Raising a lower bound a few Pauli strings at a time: one C–C π bond and two lone pairs of the molecule C=C(O)O with its H5–C1–C2–O3 dihedral at 65°

The molecule C₂H₄O₂ (SMILES C=C(O)O, with its heavy atoms numbered from the left), turned about its C1–C2 bond so that the dihedral H5–C1–C2–O3 is 65° (from 0°). Bond lengths in Å: C1–C2 1.33. We keep 6 electrons in 4 delocalized RHF/6-31G* orbitals, named by their main parts, and freeze the other 26. Filled in the mean field: 1 = p(C2) + p(O3) + p(O4), 2 = p(O3) − p(O4), 3 = p(C1) + p(C2). Empty: 4 = p(C1) − p(C2).

With 3 up and 3 down electrons there are 16 determinants, which fit in 4 qubits. Qubits 1 and 2 say which orbital has no up electron, as 00, 10, 01 or 11 for orbitals 1 to 4, and qubits 3 and 4 say which has no down electron. In Pauli strings, with rounded coefficients in millihartree and without its constant or any very small terms, H is defined as the average of this sum and its image under the exchange of qubits 1 ↔ 3 and 2 ↔ 4:
−3 X1 + 174 Z1 − 53 X2 + 526 Z2 − 59 X1X2 + 13 X1Z2 + 59 Y1Y2 − 58 Z1X2 − 133 Z1Z2 + 75 X1X3 − 16 X1Z3 + 9 Z1Z3 − 54 X1X4 + 42 X1Z4 + 5 Z1X4 − 28 Z1Z4 + 18 X2X4 − 41 X2Z4 + 67 Z2Z4 − 29 X1X2X3 − 5 X1X2Z3 + 65 X1Z2X3 + 31 X1Z2Z3 − 44 Y1Y2X3 + 33 Z1X2X3 + 11 Z1X2Z3 + 30 Z1Z2X3 − 15 Z1Z2Z3 + 32 X1X2X4 − 38 X1X2Z4 − 37 X1Z2X4 − 39 X1Z2Z4 + 38 Y1Y2Z4 − 5 Z1X2X4 − 46 Z1X2Z4 + 21 X1X2X3X4 − 47 X1X2X3Z4 − 15 Y1Y2X3X4 + 2 X1X2Z3X4 + 16 X1X2Z3Z4 + 75 X1Z2X3Z4 − 26 Y1Y2X3Z4 + 49 X1Z2Z3X4 − 19 X1Z2Z3Z4 + 21 Y1Y2Y3Y4 − 33 Y1Y2Z3X4 − 21 Y1Y2Z3Z4 + 18 Z1X2Z3X4 + 6 Z1X2Z3Z4 + 12 Z1Z2Z3Z4

E₀ is the lowest eigenvalue of this H. Its energy is linear in the moments, the expectation values of Pauli strings. As H is real, we can take the state to be real, so that strings with an odd number of Y's have moment zero. We also average the state over the exchange, so that a string and its image have the same moment. Minimizing ⟨H⟩ over all values of the moments that meet a chosen set of necessary conditions is a semidefinite program, and gives a lower bound (the moment or sum-of-squares hierarchy, or bootstrap).

The conditions that we impose are:
- Box bounds: every moment is within ±1.
- The square O†O has ⟨O†O⟩ ≥ 0 for every real combination O of the operators in a chosen basis, so that their moment matrix ⟨A†B⟩ is positive semidefinite. The basis can hold 1 and any string, times i if it has an odd number of Y's. Products follow from X² = Y² = Z² = 1, XY = iZ, YZ = iX and ZX = iY. A moment enters the program when it first appears in H or in a condition, so a larger basis can bring new unknowns. So we test a candidate on the known part of its matrix, leaving out the operators whose products with it are new moments.

This H is small enough to diagonalize, so we do that first. To make a trial state, we take the main kets of the exact lowest state, and optimize and round their amplitudes. This trial state, which we don't normalize, gives an upper bound. Its kets give the qubits in order, with Z = 1 on 0 and Z = −1 on 1.
ψ = 500|1111⟩ − 66|0101⟩ − 19|0000⟩ − 16|1101⟩ − 16|0111⟩ − 14|0100⟩ − 14|0001⟩ − 12|1010⟩ − 4|1100⟩ − 4|0011⟩
Its energy is U ≈ −773.270, and its correlation energy, counted from its first ket, is 15.3. By the gap we mean U minus the lower bound, and by a gain or loss a rise or fall of the lower bound. We also use E₀ to judge our progress and decide when to stop.

We start with these operators in the basis:
Basis: 1
The bound is then −2312.

At each step we look for single operators or small groups that would rule out the current minimizer, and shortlist them, mainly by cheap estimates that use ψ. We try each candidate by solving again, and keep the one that raises the bound most per operator. Those that we show or work through are picked afterwards: the winner, and a sample that favours large gains and violations. Choices are made before rounding, and ties or very near ties are broken arbitrarily. Gains, losses and computed bounds follow from the rounded gaps, so a very small gain or loss shows as zero. Moments, matrix entries, weights and other diagnostics are each rounded from unrounded values, so they can disagree in the last digits, or show as zero when small. Numbers are computed in floating point unless they are called proved. Proved bounds are rounded outwards, and the windows between them come from the printed numbers, as do percentages. By the minimizer we mean the optimal moments, taken near their analytic centre if they aren't unique.

The dual solution is a certificate: it writes ⟨H⟩ as the bound plus nonnegative terms, such as weighted squares. A term's slack is its value in ψ, so the slacks add up to the gap and show where the bound, or ψ, falls short. In a tight certificate, an operator's square can therefore have a large weight only if the operator nearly annihilates ψ. A certificate's split into squares isn't unique, so squares that we quote in different places can come from different splits.

Step 1. The gap is 1539. We try 23 candidates, and show 6.
Terms with most slack, taking at most one from each block: 67(1 + ⟨Z2Z4⟩) has 134; 65(1 + ⟨X1Z2X3⟩) has 82.
The off-diagonal moments that lower the minimizer's energy most, relative to ψ, are ⟨X1Z2X3⟩ = −1 (0.26 in ψ; coefficient 65 in ⟨H⟩, counting every term with this moment), ⟨X1X2⟩ = 1 (−0.01 in ψ; coefficient −59 in ⟨H⟩) and ⟨Y1Y2⟩ = −1 (0.01 in ψ; coefficient 59 in ⟨H⟩).
Gains from some candidates: Z2, X1Z2X3 and X1Z2X3X4 → 188; Z4, X3X4 and X1Z2X3 → 198; X1X3, X3X4 and X1Z2X3 → 224; X1X3, X1Z2X3 and X1Z2X3X4 → 212; X1Z2X3, X1X3X4 and X1Z2X3X4 → 164; X1Z2X3, X1Z2X3X4 and X1Z2X3Z4 → 192.
A larger group can help where its members can't. So when progress is slow, we may also add many of a block's operators at once, and repeatedly drop those that the certificate needs least. Of the groups along the way that are small enough for one step (never over 14) and keep over 15% of the gain that the pruning starts with, we take the one that gains most per operator. Blocks that lack fewer than four operators are left out. A dash means that the operators added gain too little to be worth pruning, or that pruning left no such group. The pruning starts from only 40 of the missing operators.
missing operators | gain from all | group left by pruning | its gain | per operator
255 | 1539 | X3, X4, Z4, X1X2, X1Z2, Y1Y2, Z1X2, X1Z4, Z1Z4, Z2X4, X3Z4 | 1048 | 95
We keep X3, X4, Z4, X1X2, X1Z2, Y1Y2, Z1X2, X1Z4, Z1Z4, Z2X4 and X3Z4.

Step 2. The gap is 491. We try 50 candidates, and show 8.
Terms with most slack: the square of X3Z4 + 0.93 X1Z2 + 0.92 X1Z4 − 0.78 Z2X4 + … with weight 40 has 146; 33(1 − ⟨Y1Y2Z3X4⟩) has 33.
(a) The minimizer has ⟨Z2Z4⟩ = −0.96 (1.00 in ψ), ⟨Z1Z2⟩ = 0.99 and ⟨Z1Z4⟩ = 0.97. For O = X1Z2 + X1Z4 − X1Z2Z3Z4,
⟨O†O⟩ = 3 + 2⟨Z2Z4⟩ − 2⟨Z1Z2⟩ − 2⟨Z1Z4⟩ = 3.00 − 1.92 − 1.98 − 1.94 = −2.84, against 1.1 in ψ.
Adding X1Z2Z3Z4 would constrain ⟨Y1Y2Z3Z4⟩, ⟨X1Z2Z3Z4⟩ and ⟨Z1X2Z3Z4⟩, whose box-bound terms have slack 21 + 18 + 6 = 45. It gains 167.
(b) The minimizer has ⟨Z2⟩ = −0.97. For O = X3 + Z2X3 + X3Z4,
⟨O†O⟩ = 3 + 4⟨Z2⟩ + 2⟨Z2Z4⟩ = 3.00 − 3.88 − 1.92 = −2.80, against 1.0 in ψ.
Adding Z2X3 would constrain ⟨X1Z2Z3Z4⟩, whose box-bound term has slack 18. It gains 109.
Gains from other candidates: iY2 and iY2Z3Z4 → 89; Z3Z4 → 82; Y1Y2Z3 → 118; X2Z3Z4 → 55; Z2X3Z4 → 113; Y1Y2Z3X4 → 70.
We keep X1Z2Z3Z4. To see why X1Z2Z3Z4 and X1Z2 go together, note that X1Z2Z3Z4|1111⟩ = X1Z2|1111⟩. So this ket of ψ is annihilated by X1Z2Z3Z4 − X1Z2. Its square averages to 0.077 in ψ, against 1.0 for X1Z2Z3Z4 alone. The new certificate has X1Z2Z3Z4 in the square of X1Z2Z3Z4 − 0.69 X1Z2 − 0.62 X3Z4 − 0.59 X1Z4 + …, with weight 88.

In tables, O combines the new operators, and perhaps some already in the basis, so that its square has a negative average at the minimizer.

Step 3. The gap is 324. We try 50 candidates, and show 8.
Terms with most slack: 33(1 − ⟨Y1Y2Z3X4⟩) has 33; the square of X1Z2Z3Z4 − 0.98 X1Z4 + 0.96 X4 − 0.92 X3Z4 + … with weight 18 has 32; 15(1 − ⟨Z1Z2Z3⟩) has 30.
Off the diagonal, the energy is lowered most by ⟨Y1Y2Z3X4⟩ = 1 (0.00 in ψ; coefficient −33 in ⟨H⟩), ⟨Y1Y2X3⟩ = 0.79 (0.06 in ψ; coefficient −44 in ⟨H⟩), ⟨X1X2X3Z4⟩ = 0.73 (0.06 in ψ; coefficient −47 in ⟨H⟩) and ⟨X1Z2Z3X4⟩ = −0.60 (0.00 in ψ; coefficient 49 in ⟨H⟩).
The minimizer has ⟨Z1Z2X3⟩ = −1 (−0.07 in ψ; coefficient 30 in ⟨H⟩), ⟨Y1Y2X3X4⟩ = 1 (0.08 in ψ; coefficient −15 in ⟨H⟩) and ⟨X1X2X4⟩ = −0.21. For O = Y1Y2X3 − 0.8 X4 − 0.8 X1X2,
⟨O†O⟩ = 2.28 − 1.6⟨Y1Y2X3X4⟩ + 1.6⟨Z1Z2X3⟩ + 1.28⟨X1X2X4⟩ = 2.28 − 1.60 − 1.60 − 0.27 = −1.19, against 2.0 in ψ.
Adding Y1Y2X3 would constrain ⟨Z1Z2X3⟩ and ⟨Y1Y2X3X4⟩, whose box-bound terms have slack 28 + 14 = 42. It gains 47.
Other candidates:
add | O | ⟨O†O⟩ | in ψ | gain
Z2 | Z2 + 0.8 X1Z2Z3Z4 + 0.8 | −1.2 | 0.67 | 40
Z3 | Z3 − Z4 − Z1Z4 | −2.7 | 1.1 | 82
Z3Z4 | Z4 + Z1Z4 + Z3Z4 | −2.8 | 1.2 | 37
Y1Y2Z3 | X1X2 + Y1Y2 + Y1Y2Z3 | −2.7 | 1.1 | 72
Z1Z2X3 | Z4 + Z1Z2X3 + 1.2 | −1.8 | 1.0 | 45
X2Z3Z4 | Z4 + Z1Z4 + X2Z3Z4 | −2.9 | 1.1 | 46
Z1X2Z3X4 | Z1X2Z3X4 − 0.6 X3Z4 + 0.5 X4 − 0.5 X1Z2 | −1.3 | 1.7 | 67
We keep Z3. Note that Z3|1111⟩ = −|1111⟩. So this ket of ψ is annihilated by Z3 + 1. Its square averages to 0.084 in ψ, against 1.0 for Z3 alone. The new certificate has Z3 in the square of X3Z4 − 0.84 X4 + 0.84 X3 + 0.68 Z3 + 0.41 X1Z4 + 0.68 + …, with weight 54, and its cross terms with Z3 supply all of the coefficient 30 of ⟨Z1Z2X3⟩ in ⟨H⟩.

Step 4. The gap is 242.2. We try 50 candidates, and show 7.
Terms with most slack: 33(1 − ⟨Y1Y2Z3X4⟩) has 33; the square of X3Z4 − 0.99 X1Z2Z3Z4 + 0.76 X1Z2 + 0.79 + … with weight 23 has 29; 12(1 + ⟨Z1Z2Z3Z4⟩) has 24.
Off the diagonal, the energy is lowered most by ⟨Y1Y2X3⟩ = 0.90 (0.06 in ψ; coefficient −44 in ⟨H⟩), ⟨Y1Y2Z3X4⟩ = 1 (0.00 in ψ; coefficient −33 in ⟨H⟩) and ⟨X1X2X3Z4⟩ = 0.70 (0.06 in ψ; coefficient −47 in ⟨H⟩).
The minimizer has ⟨Y1Y2X3Z4⟩ = −0.80 (−0.05 in ψ; coefficient −26 in ⟨H⟩) and ⟨Z1X2Z3X4⟩ = −1 (−0.04 in ψ; coefficient 18 in ⟨H⟩). For O = X3Z4 + Z1X2Y3Y4 + 0.9 Y1Y2,
⟨O†O⟩ = 2.81 + 2⟨Z1X2Z3X4⟩ + 3.6⟨Y1Y2X3Z4⟩ = 2.81 − 2.00 − 2.88 = −2.07, against 2.5 in ψ.
Adding Z1X2Y3Y4 would bring in the new moments ⟨Y1X2Y3X4⟩ and ⟨Y1Z2Z3Y4⟩, and constrain ⟨Y1Y2Z3X4⟩, ⟨Y1Y2Y3Y4⟩, ⟨Z1X2Z3X4⟩ and ⟨Y1Y2X3X4⟩, whose box-bound terms have slack 33 + 20 + 17 + 14 = 84. It gains 57.4.
Other candidates:
add | O | ⟨O†O⟩ | in ψ | gain
Z1Z3 | Z3 + Z1Z3 + 1 | −2.5 | 1.2 | 25.5
Z3Z4 | Z4 + Z1Z4 + Z3Z4 | −2.5 | 1.2 | 33.1
iY1X2Z3 | X1X2 − iY1X2Z3 + 0.9 Y1Y2 | −2.0 | 1.3 | 57.6
iY1Z2Z3 | X1Z2 − iY1Z2Z3 − 0.9 X1Z2Z3Z4 | −2.0 | 1.3 | 32.6
iX2Y3X4 | iX2Y3X4 + 0.7 X1Z4 + 0.7 Z1Z4 | −0.82 | 1.9 | 31.3
Y1Y2Z3X4 | Y1Y2Z3X4 + 0.8 X3Z4 + 0.7 X1Z2 + 0.7 Z1X2 | −2.2 | 2.2 | 69.6
We keep Y1Y2Z3X4.

Step 5. The gap is 172.6. We try 50 candidates, and show 11.
Terms with most slack: the square of X1Z2Z3Z4 − 0.71 X1Z4 − 0.64 X1Z2 − 0.63 + … with weight 36 has 25; 12(1 + ⟨Z1Z2Z3Z4⟩) has 24; 21(1 + ⟨X1X2X3X4⟩) has 20.
(a) The minimizer has ⟨Z1Z3⟩ = −1 (1.00 in ψ), ⟨Z1Z2⟩ = 0.78 and ⟨Z1Z4⟩ = 0.72. For O = Y1Y2 + iX1Y2Z3 + 0.9 X1X2,
⟨O†O⟩ = 2.81 + 2⟨Z1Z3⟩ − 1.8⟨Z1Z2⟩ − 1.8⟨Z1Z4⟩ = 2.81 − 2.00 − 1.40 − 1.30 = −1.89, against 1.3 in ψ.
Adding iX1Y2Z3 would bring in the new moments ⟨X1Y2Y3⟩ and ⟨X1Y2Y3Z4⟩, and constrain ⟨Z1Z3⟩, ⟨Z1X4⟩ and ⟨X1X2Z3X4⟩, whose box-bound terms have slack 18 + 5 + 2 = 25. It gains 17.0.
(b) The minimizer has ⟨Y1Y2X3⟩ = 0.95 (0.06 in ψ; coefficient −44 in ⟨H⟩), ⟨X1X2Z3Z4⟩ = −1 (−0.02 in ψ; coefficient 16 in ⟨H⟩), ⟨X1X2X3Z4⟩ = 0.86 (0.06 in ψ; coefficient −47 in ⟨H⟩), ⟨X1X2X4⟩ = −0.13 and ⟨Z1X2X4⟩ = −0.23. For O = Y1Y2X3X4 − 0.7 X4 − 0.6 X1X2 − 0.6 Z1X2,
⟨O†O⟩ = 2.21 − 1.4⟨Y1Y2X3⟩ + 1.2⟨X1X2Z3Z4⟩ − 1.2⟨X1X2X3Z4⟩ + 0.84⟨X1X2X4⟩ + 0.84⟨Z1X2X4⟩ = 2.21 − 1.33 − 1.20 − 1.03 − 0.11 − 0.19 = −1.65, against 2.1 in ψ.
Adding Y1Y2X3X4 would bring in the new moment ⟨X1Y2X3Y4⟩, and constrain ⟨X1X2Z3Z4⟩, ⟨Y1Y2X3X4⟩ and ⟨X1X2Z3X4⟩, whose box-bound terms have slack 16 + 14 + 2 = 32. It gains 44.9.
Gains from other candidates: X2 → 27.7; iY2 → 35.6; Z1Z3 → 26.8; iY1Z2Z3 → 38.0; iY1Y3Y4 → 19.6; iY1Z3Z4 → 36.6; X1X2X3X4 → 40.6; iX1X2X3Y4 → 41.1; X1X2Z3X4 → 16.8.
We keep Y1Y2X3X4.

Step 6. The gap is 127.7. We try 50 candidates, and show 8.
Terms with most slack: 12(1 + ⟨Z1Z2Z3Z4⟩) has 24; 21(1 + ⟨X1X2X3X4⟩) has 20; 9.0(1 + ⟨Z1Z3⟩) has 18.
(a) The minimizer has ⟨Z1X4⟩ = −1 (0.01 in ψ; coefficient 5 in ⟨H⟩) and ⟨Z1Z2⟩ = 0.74. For O = X1X2 + 0.8 X1Z3 + 0.6 Y1Y2,
⟨O†O⟩ = 2 + 1.6⟨Z1X4⟩ − 1.2⟨Z1Z2⟩ = 2.00 − 1.60 − 0.89 = −0.49, against 0.86 in ψ.
Adding X1Z3 would bring in the new moment ⟨Y1X2Z3Y4⟩, and constrain ⟨Z1X4⟩, whose box-bound term has slack 5. It gains 22.5.
(b) The minimizer has ⟨Z1Z3⟩ = −1 (1.00 in ψ), ⟨X2X4⟩ = −1 (−0.04 in ψ; coefficient 18 in ⟨H⟩), ⟨Z1Z4⟩ = 0.70 and ⟨Z1X2Z3X4⟩ = −0.51. For O = iY1Z2Z3 − 0.9 X1Z2 + 0.7 X1Z2Z3Z4 − 0.7 Y1Y2Z3X4,
⟨O†O⟩ = 2.79 + 1.8⟨Z1Z3⟩ − 1.4⟨Z1Z4⟩ + 1.4⟨X2X4⟩ − 1.26⟨Z1Z2⟩ + 1.26⟨Z1X2Z3X4⟩ = 2.79 − 1.80 − 0.98 − 1.40 − 0.93 − 0.64 = −2.96, against 1.9 in ψ.
Adding iY1Z2Z3 would bring in the new moments ⟨Y1Z2Y3⟩ and ⟨Y1Z2Y3Z4⟩, and constrain ⟨Z1Z2Z3Z4⟩, ⟨Z1Z3⟩, ⟨X2X4⟩ and ⟨Z1X4⟩, whose box-bound terms have slack 24 + 18 + 17 + 5 = 64. It gains 37.9.
Gains from other candidates: iY1 and X1Z3 → 62.2; iY1, X1Z3 and iY1Z2Z3 → 75.1; X2 → 27.1; Z1Z3 → 26.9; iX1Y2Z3 → 17.5; X1X2X3X4 → 19.4.
We keep iY1Z2Z3. Note that iY1Z2Z3|1111⟩ = −X1Z2Z3Z4|1111⟩. So this ket of ψ is annihilated by iY1Z2Z3 + X1Z2Z3Z4. Its square averages to 0.078 in ψ, against 1.0 for iY1Z2Z3 alone. The new certificate has iY1Z2Z3 in the square of X1Z2Z3Z4 + 0.94 iY1Z2Z3 − 0.62 Y1Y2Z3X4 − 0.42 X1Z4 + …, with weight 15.

If a square averages to −v at the minimizer, forcing it up to zero should raise the bound by about kv²/2, where k is its stiffness. A new operator often gains more than that, since it allows other squares too. One extra solve gives the stiffness of every square: 1/k = gᵀ(∇²Φ)⁻¹g, where g is the gradient of that average with respect to the independent moments, and Φ = −μ Σ log det is the interior-point solver's barrier, summed over the blocks and scalar inequalities, at the central path's point with μ = gap/200. These estimates can be a poor guide, so we leave them out at steps where box bounds account for much of the gap.

Step 7. The gap is 89.8. We try 52 candidates, and show 11.
Terms with most slack: the square of X1Z2Z3Z4 − 0.74 X3Z4 − 0.71 X1Z2 − 0.67 X1Z4 + … with weight 65 has 27; 21(1 + ⟨X1X2X3X4⟩) has 20.
(a) The minimizer has ⟨Z1Z2Z3Z4⟩ = −0.28 (0.99 in ψ), ⟨Z2Z4⟩ = −0.01 (1.00 in ψ), ⟨Z1Z2⟩ = 0.68 and ⟨Z1Z4⟩ = 0.56. For O = X1Z3 − X1Z4 + iY1Z2Z3 + 0.8 X1Z2Z3Z4,
⟨O†O⟩ = 3.64 − 4⟨Z1Z2⟩ + 1.6⟨Z2Z4⟩ + 2⟨Z1Z2Z3Z4⟩ − 3.2⟨Z1Z4⟩ = 3.64 − 2.72 − 0.02 − 0.56 − 1.79 = −1.45, against 0.30 in ψ.
Adding X1Z3 would bring in the new moment ⟨Y1X2Z3Y4⟩, and give the enlarged matrix the lowest eigenvalue −0.48, whose eigenvector's square has stiffness 320, which suggests a gain of 37. It gains 27.4.
(b) The minimizer has ⟨X1X2X3X4⟩ = −1 (−0.07 in ψ; coefficient 21 in ⟨H⟩), ⟨X2X4⟩ = −0.77 (−0.04 in ψ; coefficient 18 in ⟨H⟩) and ⟨X1X3⟩ = −0.44. For O = iX1X2Y4 + 0.9 X3Z4 + 0.8 X1Z4,
⟨O†O⟩ = 2.45 + 1.8⟨X1X2X3X4⟩ + 1.6⟨X2X4⟩ + 1.44⟨X1X3⟩ = 2.45 − 1.80 − 1.23 − 0.63 = −1.21, against 1.9 in ψ.
Adding iX1X2Y4 would bring in the new moments ⟨Y1Y4⟩ and ⟨Y2Y4⟩, and give eigenvalue −0.78 and stiffness 250, so we expect 76. It gains 25.3.
Gains from other candidates: X1 → 24.9; Z1 → 23.7; Z1 and iY1X2X3X4 → 46.2; Z2 → 24.4; Z2X3 → 25.1; Z1X2Z3 → 12.7; iX2X3Y4 → 23.1; iY2X3X4 → 10.0; X1Y2Z3Y4 → 13.0.
We keep X1Z3. Note that X1Z3|1111⟩ = X1Z4|1111⟩. So this ket of ψ is annihilated by X1Z3 − X1Z4. Its square averages to 0.077 in ψ, against 1.0 for X1Z3 alone. The new certificate has X1Z3 in the square of X3Z4 − 0.85 X1Z2Z3Z4 + 0.79 X1Z4 − 0.73 Z2X4 − 0.71 X1Z3 + …, with weight 32, and its cross terms with X1Z3 supply 33 of the coefficient 49 of ⟨X1Z2Z3X4⟩ in ⟨H⟩.

Step 8. The gap is 62.4. We try 51 candidates, and show 9.
Terms with most slack: 21(1 + ⟨X1X2X3X4⟩) has 20; the square of Z3 + 0.88 X3Z4 − 0.82 X4 + 0.81 + … with weight 21 has 18.
(a) The minimizer has ⟨X2X4⟩ = −0.50 (−0.04 in ψ; coefficient 18 in ⟨H⟩), ⟨Z2⟩ = −0.96, ⟨Z1Z2⟩ = 0.73 and ⟨Z1X2X4⟩ = −0.08. For O = Z2X4 + 0.8 X4 + 0.7 iY2 + 0.5 Z1X2,
⟨O†O⟩ = 2.38 + 1.6⟨Z2⟩ + 1.4⟨X2X4⟩ + 0.8⟨Z1X2X4⟩ − 0.7⟨Z1Z2⟩ = 2.38 − 1.54 − 0.70 − 0.06 − 0.51 = −0.43, against 0.11 in ψ.
Adding iY2 gains 9.3.
(b) The minimizer has ⟨X1X2X3X4⟩ = −1 (−0.07 in ψ; coefficient 21 in ⟨H⟩) and ⟨X1X3⟩ = −0.56. For O = X1Z4 + iX2X3Y4 + 0.8 X3Z4,
⟨O†O⟩ = 2.64 + 2⟨X1X2X3X4⟩ + 1.6⟨X1X3⟩ + 1.6⟨X2X4⟩ = 2.64 − 2.00 − 0.90 − 0.80 = −1.06, against 2.0 in ψ.
Adding iX2X3Y4 would bring in the new moments ⟨X1Y2Y3X4⟩ and ⟨X1Y2Y3Z4⟩. It gains 27.9.
Gains from other candidates: Z2 → 6.1; iZ1Z2Y3 → 23.3; iX2Y3X4 → 14.5; iY2Y3Y4 → 13.6; X1X2X3X4 → 20.4; iX1X2X3Y4 → 20.4; iX1X2Y3X4 → 18.5.
We keep iX2X3Y4. The new certificate has iX2X3Y4 in the square of X1Z4 + 0.77 X3Z4 + 0.52 iX2X3Y4 + 0.91 + …, with weight 20, and its cross terms with iX2X3Y4 supply all of the coefficient 21 of ⟨X1X2X3X4⟩ in ⟨H⟩.

Step 9. The gap is 34.5. We try 50 candidates, and show 7.
Terms with most slack: the square of X4 + 0.9 Z2X4 − 0.88 X3Z4 − 0.85 Z3 + … with weight 29 has 14.
Off the diagonal, the energy is lowered most by ⟨X1X3⟩ = −0.46 (−0.25 in ψ; coefficient 75 in ⟨H⟩), ⟨X1Z2X3Z4⟩ = −0.41 (−0.25 in ψ; coefficient 75 in ⟨H⟩) and ⟨X1X2X3Z4⟩ = 0.29 (0.06 in ψ; coefficient −47 in ⟨H⟩).
add | lowest eigenvector of the enlarged matrix | eigenvalue −v | eigenvector's square in ψ | k | kv²/2 | gain
iY3 | 0.6 iY3 + 0.5 iY1Z2Z3 − 0.4 X3 + 0.3 X1Z3 + … | −0.42 | 0.084 | 37 | 3.3 | 6.1
iY1Z2 | 0.5 X1Z2 − 0.5 iY1Z2 − 0.5 iY1Z2Z3 − 0.3 X1Z2Z3Z4 + … | −0.28 | 0.076 | 190 | 7.4 | 11.3
iZ1Y3 | 0.5 iZ1Y3 − 0.5 iY1Z2Z3 − 0.4 X1Z4 − 0.4 X3Z4 + … | −0.47 | 0.030 | 10 | 1.1 | 1.6
iY1Z4 | 0.8 X1Z4 − 0.4 iY1Z4 − 0.3 X1Z3 + 0.2 X3Z4 + … | −0.17 | 0.059 | 660 | 10 | 9.2
Z1X3Z4 | 0.5 Z1X3Z4 + 0.4 X3Z4 + 0.4 X1Z4 + 0.3 X1Z2 + … | −0.46 | 0.042 | 21 | 2.2 | 9.9
iY1Y2X3Y4 | 0.6 Y1Y2X3X4 − 0.5 iY1Y2X3Y4 − 0.4 X1X2 − 0.3 Y1Y2 + … | −0.23 | 0.088 | 200 | 5.3 | 5.0
iZ1Z2Y3Z4 | 0.5 iZ1Z2Y3Z4 − 0.5 iY1Z2Z3 − 0.4 X1Z4 − 0.3 X3Z4 + … | −0.50 | 0.031 | 9.1 | 1.1 | 2.2
We keep iY1Z2. Note that iY1Z2|1111⟩ = X1Z2|1111⟩. So this ket of ψ is annihilated by iY1Z2 − X1Z2. Its square averages to 0.084 in ψ, against 1.0 for iY1Z2 alone. The new certificate has iY1Z2 in the square of X1Z2 − 0.54 X1Z2Z3Z4 − 0.53 iY1Z2 − 0.22 Y1Y2 + …, with weight 47, and its cross terms with iY1Z2 supply −11 of the coefficient −53 of ⟨X2⟩ in ⟨H⟩.

Step 10. The gap is 23.23. We try 50 candidates, and show 10.
Terms with most slack: the square of Z4 − 0.78 X1Z2 + 0.75 X1Z4 + 1.27 + … with weight 21 has 10.
Off the diagonal, the energy is lowered most by ⟨X1X2X3Z4⟩ = 0.32 (0.06 in ψ; coefficient −47 in ⟨H⟩), ⟨X1X2X3X4⟩ = −0.39 (−0.07 in ψ; coefficient 21 in ⟨H⟩) and ⟨X1X3⟩ = −0.34 (−0.25 in ψ; coefficient 75 in ⟨H⟩).
add | eigenvector | −v | in ψ | k | kv²/2 | gain
iZ1Y3 | 0.5 iZ1Y3 − 0.5 iY1Z2Z3 − 0.4 X1Z2 − 0.3 X1Z4 + … | −0.56 | 0.017 | 29 | 4.5 | 2.55
iY1Z4 | 0.5 X1Z4 − 0.5 iY1Z4 + 0.4 iY1Z2 + 0.3 iY1Z2Z3 + … | −0.17 | 0.10 | 120 | 1.7 | 2.95
X2Z4, iY2Z4 | 0.6 X2Z4 + 0.5 X1Z3 − 0.4 iY2Z4 − 0.4 X1Z4 + … | −0.27 | 0.020 | 120 | 4.4 | 5.78
X1X2Z3 | 0.5 X1X2Z3 + 0.5 Z4 + 0.5 X1X2 − 0.3 Z3 + … | −0.23 | 0.092 | 140 | 3.7 | 4.02
X1Z2Z3 | 0.6 X1Z2Z3 + 0.4 X1Z3 + 0.4 X1Z2Z3Z4 − 0.4 X1Z4 + … | −0.23 | 0.039 | 120 | 3.2 | 8.19
X1Z2Z4 | 0.6 X1Z2Z4 + 0.5 X1Z4 − 0.4 X1Z3 − 0.3 iY1Z2Z3 + … | −0.27 | 0.076 | 140 | 5.1 | 8.46
X1Z3Z4 | 0.6 X1Z3Z4 + 0.5 X1Z2Z3Z4 + 0.4 X1Z3 − 0.3 X1Z2 + … | −0.25 | 0.048 | 73 | 2.3 | 9.22
X1X2X3X4 | 0.5 X1X2X3X4 + 0.4 Y1Y2X3X4 − 0.4 X1X2 − 0.4 Y1Y2 + … | −0.42 | 0.070 | 130 | 11 | 6.30
Z1Y2X3Y4 | 0.5 iX2X3Y4 − 0.5 Z1Y2X3Y4 + 0.4 X1Z4 − 0.4 X1Z2 + … | −0.21 | 0.11 | 190 | 4.2 | 3.28
iZ1Z2Y3Z4 | 0.5 iZ1Z2Y3Z4 − 0.5 iY1Z2Z3 − 0.4 X3Z4 − 0.4 X1Z2 + … | −0.56 | 0.027 | 28 | 4.4 | 2.80
We keep X1Z3Z4. The new certificate has X1Z3Z4 in the square of X1Z3Z4 + 0.76 X1Z2Z3Z4 + 0.49 X1Z4 − 0.41 X4 + …, with weight 67.

Step 11. The gap is 14.01. We try 50 candidates, and show 7.
Terms with most slack: the square of X1Z2Z3Z4 − 0.72 X4 − 0.7 Z2X4 − 0.67 + … with weight 32 has 6.1.
The minimizer has ⟨X1X2Z3Z4⟩ = −0.22 (−0.02 in ψ; coefficient 16 in ⟨H⟩), ⟨Z2⟩ = −0.98, ⟨X1X2⟩ = 0.05 and ⟨Z1Z2⟩ = 0.93. For O = Y1Y2X3X4 − 0.9 X1X2 − 0.9 iY1Y2X3Y4 − 0.8 Y1Y2,
⟨O†O⟩ = 3.26 + 1.8⟨X1X2Z3Z4⟩ + 1.8⟨Z2⟩ − 1.6⟨X1X2⟩ − 1.44⟨Z1Z2⟩ = 3.26 − 0.40 − 1.76 − 0.08 − 1.34 = −0.32, against 0.077 in ψ.
Adding iY1Y2X3Y4 would give eigenvalue −0.18 and stiffness 530, so we expect 8.6. It gains 6.64.
Gains from other candidates: iY3 → 1.64; Y1Y2Z3 → 6.17; iY2X3X4 → 2.72; iX1Y2X3X4 → 5.88; Z1X2Y3Y4 → 3.20; iZ1Z2Y3Z4 → 1.13.
We keep iY1Y2X3Y4. The new certificate has iY1Y2X3Y4 in the square of Y1Y2X3X4 − 0.99 iY1Y2X3Y4 + 0.56 X1Z3 + 0.54 X1Z3Z4 + …, with weight 50.

Step 12. The gap is 7.37. We try 51 candidates, and show 6.
Terms with most slack: the square of X1Z2 − 0.81 X1Z2Z3Z4 + 0.44 Z3 + 0.44 + … with weight 52 has 3.2.
The minimizer has ⟨Z1X2Z3⟩ = −0.21 (0.01 in ψ; coefficient 11 in ⟨H⟩), ⟨Z2⟩ = −0.98, ⟨Z1Z2⟩ = 0.94 and ⟨Z1X4⟩ = −0.04. For O = iY1X2 + 0.9 Y1Y2 − 0.9 X1Z3 − 0.8 iY1Z2Z3,
⟨O†O⟩ = 3.26 + 1.8⟨Z2⟩ + 1.8⟨Z1X2Z3⟩ + 1.44⟨Z1X4⟩ − 1.44⟨Z1Z2⟩ = 3.26 − 1.76 − 0.38 − 0.06 − 1.35 = −0.29, against 0.11 in ψ.
Adding iY1X2 would bring in the new moment ⟨X1Y2Y3⟩, and give eigenvalue −0.18 and stiffness 150, so we expect 2.4. It gains 3.40.
Gains from other candidates: Y1Y2Z3 → 3.14; iZ1Y2Z4 → 3.31; iY1Z3X4 and Y1Z3Y4 → 1.47; iZ1Z3Y4 → 1.19; X2Z3Z4 → 2.49.
We keep iY1X2.

Step 13. The gap is 3.97. We try 50 candidates, and show 7.
Terms with most slack: the square of X1Z2Z3Z4 − 0.85 X1Z2 + 0.52 X1Z3Z4 + 0.42 Z2X4 + … with weight 64 has 1.4.
add | eigenvector | −v | in ψ | k | kv²/2 | gain
iZ1Y2 | 0.5 Z1X2 − 0.5 iZ1Y2 + 0.4 X1Z3Z4 − 0.3 X1Z2Z3Z4 + … | −0.067 | 0.0041 | 370 | 0.83 | 1.24
iZ3Y4 | 0.5 iZ3Y4 − 0.4 X1Z3 − 0.4 X1Z4 − 0.3 X1Z3Z4 + … | −0.080 | 0.016 | 180 | 0.58 | 0.88
Z1Z2X3 | 0.6 Z1Z2X3 − 0.3 X3 + 0.3 iY1Z2 + 0.3 X1Z4 + … | −0.10 | 0.018 | 63 | 0.32 | 0.63
iY1Y2Z3Y4 | 0.5 Y1Y2Z3X4 − 0.5 iY1Y2Z3Y4 + 0.4 X1Z2 − 0.3 X1Z4 + … | −0.078 | 0.0054 | 350 | 1.1 | 1.92
Z1X2Z3Z4 | 0.5 X1Z2 − 0.5 Z1X2Z3Z4 + 0.5 Z1X2 − 0.4 X1Z2Z3Z4 + … | −0.089 | 0.018 | 250 | 1.0 | 1.48
Z1Y2X3Y4 | 0.5 Z1Y2X3Y4 − 0.5 iX2X3Y4 + 0.4 Z2X4 + 0.4 X4 + … | −0.073 | 0.012 | 430 | 1.1 | 1.10
iZ1Z2Y3Z4 | 0.6 iZ1Z2Y3Z4 − 0.4 iY1Z2Z3 − 0.3 X1Z4 + 0.3 X3 + … | −0.15 | 0.011 | 33 | 0.37 | 0.74
We keep iY1Y2Z3Y4. The new certificate has iY1Y2Z3Y4 in the square of Y1Y2Z3X4 − 0.95 iY1Y2Z3Y4 + 0.6 X3Z4 − 0.16 X4 + …, with weight 43, and its cross terms with iY1Y2Z3Y4 supply −13 of the coefficient −21 of ⟨Y1Y2Z3Z4⟩ in ⟨H⟩.

Step 14. The gap is 2.051. We try 50 candidates, and show 10.
Terms with most slack: the square of X1Z4 + 0.74 X3Z4 − 0.72 Z2X4 − 0.72 X4 + … with weight 52 has 0.9.
add | eigenvector | −v | in ψ | k | kv²/2 | gain
iX1Y2 | 0.5 iX1Y2 + 0.5 X1Z4 − 0.4 X1X2 + 0.3 X3Z4 + … | −0.018 | 0.0023 | 3100 | 0.50 | 0.775
iZ2Y3 | 0.6 iZ2Y3 − 0.4 iY1Z2Z3 − 0.3 X1X2 + 0.3 iY1X2 + … | −0.068 | 0.011 | 88 | 0.20 | 0.349
Y1Y2Z3 | 0.6 X1Z4 + 0.4 Y1Y2Z3 + 0.4 X1Z3Z4 − 0.3 X1X2 + … | −0.016 | 0.0023 | 4800 | 0.61 | 0.852
Z1X2X3 | 0.5 X1X2 − 0.4 iY1Z2Z3 − 0.3 iY1X2 − 0.3 Z1X2X3 + … | −0.046 | 0.014 | 250 | 0.26 | 0.689
iZ1Y2X3 | 0.6 X1X2 − 0.4 X1Z4 − 0.3 iY1X2 − 0.2 iZ1Y2X3 + … | −0.032 | 0.0054 | 990 | 0.51 | 0.812
iZ1Z2Y3 | 0.6 iZ1Z2Y3 + 0.4 iY1Z2Z3 + 0.4 X1Z4 − 0.3 iY1X2 + … | −0.11 | 0.008 | 45 | 0.27 | 0.508
Z2Y3Y4 | 0.5 iY1Z2Z3 + 0.4 X1Z4 − 0.4 iY1X2 + 0.2 Z2Y3Y4 + … | −0.021 | 0.011 | 1200 | 0.26 | 0.792
iX1Z2Z3Y4 | 0.5 X3Z4 + 0.5 X3 + 0.3 Z4 + 0.09 iX1Z2Z3Y4 + … | −0.0055 | 0.0046 | 15000 | 0.23 | 0.458
Z1Z2X3Z4 | 0.5 Z1Z2X3Z4 − 0.4 X1Z4 − 0.3 X3Z4 − 0.3 X1Z3Z4 + … | −0.065 | 0.0062 | 68 | 0.14 | 0.287
iZ1Z2Y3Z4 | 0.6 iZ1Z2Y3Z4 − 0.4 iY1Z2Z3 − 0.4 X1Z4 + 0.3 X3 + … | −0.12 | 0.006 | 30 | 0.22 | 0.467
We keep Y1Y2Z3.

Step 15. The gap is 1.199. We try 51 candidates, and show 8.
add | eigenvector | −v | in ψ | k | kv²/2 | gain
iY4 | 0.6 iY4 − 0.4 X1Z4 − 0.4 X1Z2 + 0.3 Z2X4 + … | −0.054 | 0.0012 | 250 | 0.36 | 0.553
Z3X4 | 0.6 X1Z3 − 0.5 X1Z2 − 0.5 Z3X4 + 0.3 Z2X4 + … | −0.056 | 0.014 | 170 | 0.27 | 0.577
Z1X2Z3 | 0.5 Y1Y2Z3X4 − 0.5 iY1Y2Z3Y4 + 0.4 Z1X2 + 0.4 Z1X2Z3 + … | −0.027 | 0.0079 | 810 | 0.30 | 0.582
Z1Z3X4 | 0.5 Z1Z3X4 − 0.4 X1Z2 + 0.4 iY1Z2 + 0.3 iY1Z2Z3 + … | −0.045 | 0.0027 | 310 | 0.31 | 0.463
iZ1X2X3Y4 | 0.5 iX2X3Y4 + 0.5 iZ1X2X3Y4 − 0.4 X4 − 0.4 Z2X4 + … | −0.043 | 0.0047 | 260 | 0.24 | 0.585
Z1X2X3Z4 | 0.3 Y1Y2 + 0.3 iY1Z2Z3 + 0.3 iY1Y2X3Y4 + 0.2 Z1X2X3Z4 + … | −0.019 | 0.0048 | 1300 | 0.23 | 0.569
Z1X2Z3Z4 | 0.5 Y1Y2Z3X4 − 0.5 iY1Y2Z3Y4 + 0.4 Z1X2 − 0.4 Z1X2Z3Z4 + … | −0.029 | 0.0067 | 790 | 0.33 | 0.695
iZ1Y2Z3Z4 | 0.5 iY1Y2Z3Y4 − 0.5 Y1Y2Z3X4 − 0.4 Z1X2 + 0.4 iZ1Y2Z3Z4 + … | −0.023 | 0.0055 | 1200 | 0.32 | 0.583
We keep Z1X2Z3Z4.

Step 16. The gap is 0.504. We try 51 candidates, and show 8.
Terms with most slack: the square of X1Z4 + 0.63 X3Z4 − 0.47 X4 − 0.47 Z2X4 + … with weight 65 has 0.22.
add | eigenvector | −v | in ψ | k | kv²/2 | gain
X2X3, Z1X2X3X4 | 0.5 iX2X3Y4 + 0.5 Z1X2X3X4 − 0.3 X1X2 − 0.3 Y1Y2 + … | −0.055 | 0.0014 | 130 | 0.20 | 0.298
iY3X4, Y3Y4 | 0.6 iY1Z2Z3 + 0.5 Y3Y4 + 0.5 iY3X4 + 0.1 X1Z2Z3Z4 + … | −0.046 | 0.0007 | 160 | 0.17 | 0.275
Z1X3X4 | 0.5 iY1X2 + 0.4 Y1Y2 − 0.4 iY1Z2 + 0.09 Z1X3X4 + … | −0.0066 | 0.0020 | 4600 | 0.10 | 0.215
iZ1Y3Z4 | 0.6 iZ1Y3Z4 + 0.5 Y1Y2 + 0.4 iY1X2 − 0.3 X3 + … | −0.047 | 0.0031 | 130 | 0.14 | 0.186
X2X3X4 | 0.6 iX2X3Y4 − 0.5 X2X3X4 − 0.4 X1X2 + 0.3 X1Z4 + … | −0.035 | 0.0075 | 250 | 0.15 | 0.228
X2X3Z4, iZ1X2Y3Z4 | 0.5 iY1Z2 + 0.5 iZ1X2Y3Z4 − 0.5 X1Z2Z3Z4 + 0.5 X2X3Z4 + … | −0.067 | 0.0009 | 61 | 0.14 | 0.293
iZ1Z2Y3Z4 | 0.6 iZ1Z2Y3Z4 − 0.5 iY1X2 − 0.3 Y1Y2 − 0.3 X3Z4 + … | −0.050 | 0.0042 | 120 | 0.15 | 0.245
iZ2Y3Z4 | 0.6 iZ2Y3Z4 − 0.5 X1X2 + 0.3 Y1Y2Z3 + 0.3 X3Z4 + … | −0.045 | 0.0042 | 140 | 0.14 | 0.245
We keep iZ1Z2Y3Z4.

With 26 operators added, the bound is −773.529 and the gap is 0.259. We stop here to keep the program small.

Putting every allowed operator into the basis would leave a gap of 0.007.

The sum-of-squares certificate for the conditions that we chose, rounded to rational numbers and verified in exact arithmetic, proves E₀ ≥ −773.529. These are some of its main squares:
weight | operator | slack
82 | X1Z3Z4 + 0.62 Y1Y2 + 0.56 X1Z4 + 0.5 X1Z2Z3Z4 + … | 0.050
67 | X3Z4 + 0.66 X1Z4 − 0.63 Z2X4 + 0.63 X3 + … | 0.071
43 | iY1Y2X3Y4 − 0.98 Y1Y2X3X4 − 0.68 Y1Y2Z3X4 + 0.68 iY1Y2Z3Y4 + … | 0.031
24 | Y1Y2 + 0.82 iY1X2 + 0.57 iY1Z2 + 0.72 + … | 0.079
12 | X1Z2 − 0.98 X1Z2Z3Z4 − 0.42 Z2X4 − 0.42 X4 + … | 0.014
10 | Y1Y2Z3X4 − iY1Y2Z3Y4 − 0.59 X4 + 0.59 X1Z4 + … | 0.009

With the trial state, we have proved −773.529 ≤ E₀ ≤ −773.269, a window of 0.260, or 1.7% of ψ's correlation energy. Our earlier diagonalization gave E₀ ≈ −773.277, so the lower bound is off by 0.252 and the upper by 0.008.